Quenched free energy of a disordered frustrated Ising chain

Ising spins ± sit on an infinite chain. A step adds a spin, with weight x if it equals the last one, times y if it differs from the one before that. Steps are independently of type A with (x, y) = (3, 4) or B with (x, y) = (4, 2), with probabilities 2/3 and 1/3. Bound γ = lim ⟨ln Z⟩/N = −βf per step.

Bounds are rounded outwards (lower ones down, upper ones up), as are the least and greatest ratios below. Gaps come from the printed numbers.

The state is the last two spins, equal or not. From the old state (row) to the new (column), the transfer matrices are A = [3 4; 12 1] and B = [4 2; 8 1].

By Jensen, averaging Z itself bounds γ from above: (2/3)A + (1/3)B = [10 10; 32 3]/3 has the characteristic polynomial 9λ² − 39λ − 290 and top eigenvalue (13 + √1329)/6 ≈ 8.2426, so γ ≤ 2.1094. Multiplying each type's matrix by some c > 0 only adds ⟨ln c⟩ to γ, but can improve this annealed bound (Morita). Annealing shifts the types' frequencies to 0.728 and 0.272, and c = (3, 4) counters that. It gives [34 32; 104 10]/3, with eigenvalue (22 + 4√217)/3 ≈ 26.9746, and subtracting (2/3) ln 3 + (1/3) ln 4 leaves γ ≤ 2.1004. Such weights on runs of 2, 3 and 4 steps give 2.1003842, 2.1003833 and 2.1003831. From below, ln Z is convex in the entries' logarithms, so each entry may be replaced by its geometric mean: [3.30193 3.17480; 10.4830 1] has eigenvalue 8.0337, and γ ≥ 2.0836.

End the product of matrices with the column e = (2, 3), which doesn't change γ. A step M after the k steps W multiplies Z by a weighted mean of the ratios of WMe's components to We's, whatever came earlier. So the mean logarithms of the least and greatest ratio bound γ.
k = 0: Ae = (18, 27): 9; Be = (14, 19): 19/3 to 7. So (2/3) ln 9 + (1/3) ln(19/3) ≤ γ ≤ (2/3) ln 9 + (1/3) ln 7, or 2.080 ≤ γ ≤ 2.114.
k = 1: AAe = (162, 243): 9; ABe = (118, 187): 59/9 to 187/27; BAe = (126, 171): 9; BBe = (94, 131): 47/7 to 131/19. So (2/3) ln 9 + (2/9) ln(59/9) + (1/9) ln(47/7) ≤ γ ≤ (2/3) ln 9 + (2/9) ln(187/27) + (1/9) ln(131/19), or 2.094 ≤ γ ≤ 2.110.
k = 2: AAAe = (1458, 2187): 9; AABe = (1102, 1603): 6.596 to 551/81; ABAe = (1062, 1683): 9; ABBe = (806, 1259): 6.732 to 403/59; BAAe = (1134, 1539): 9; BABe = (846, 1131): 377/57 to 47/7; BBAe = (846, 1179): 9; BBBe = (638, 883): 883/131 to 319/47. The unrounded ratios give 2.0961 ≤ γ ≤ 2.1032.
k = 3: AAAAe = (13122, 19683): 9; AAABe = (9718, 14827): 6.665 to 6.780; AABAe = (9918, 14427): 9; AABBe = (7454, 10931): 6.764 to 6.820; ABAAe = (9558, 15147): 9; ABABe = (7062, 11283): 6.649 to 6.705; ABBAe = (7254, 11331): 9; ABBBe = (5446, 8539): 6.756 to 6.783; BAAAe = (10206, 13851): 9; BAABe = (7614, 10419): 47/7 to 6.770; BABAe = (7614, 10179): 9; BABBe = (5742, 7707): 319/47 to 6.815; BBAAe = (7614, 10611): 9; BBABe = (5646, 7899): 941/141 to 6.700; BBBAe = (5742, 7947): 9; BBBBe = (4318, 5987): 6.768 to 6.781. The unrounded ratios give 2.0990 ≤ γ ≤ 2.1023.

Gaps are relative to the plain annealed bound's excess over the last row's midpoint, 0.0090.
k | sequences | γ ≥ | γ ≤ | gap | time
3 | 16 | 2.0990 | 2.1023 | 37% | <0.01 s
4 | 32 | 2.0995 | 2.1010 | 17% | <0.01 s
5 | 64 | 2.10011 | 2.10079 | 7.6% | <0.01 s
6 | 128 | 2.10019 | 2.10051 | 3.6% | <0.01 s
7 | 256 | 2.10032 | 2.10047 | 1.7% | <0.01 s
8 | 512 | 2.100343 | 2.100410 | 0.74% | <0.01 s
10 | 2,048 | 2.100374 | 2.100389 | 0.17% | 0.01 s
12 | 8,192 | 2.1003812 | 2.1003842 | 0.033% | 0.03 s
14 | 32,768 | 2.10038263 | 2.10038325 | 0.0069% | 0.1 s

The periodic chain ABA = [252 186; 468 249] grows at 2.1006 per step, above γ. Long pure stretches, with eigenvalues 9 and (5 + √73)/2, give 2.1024, above γ.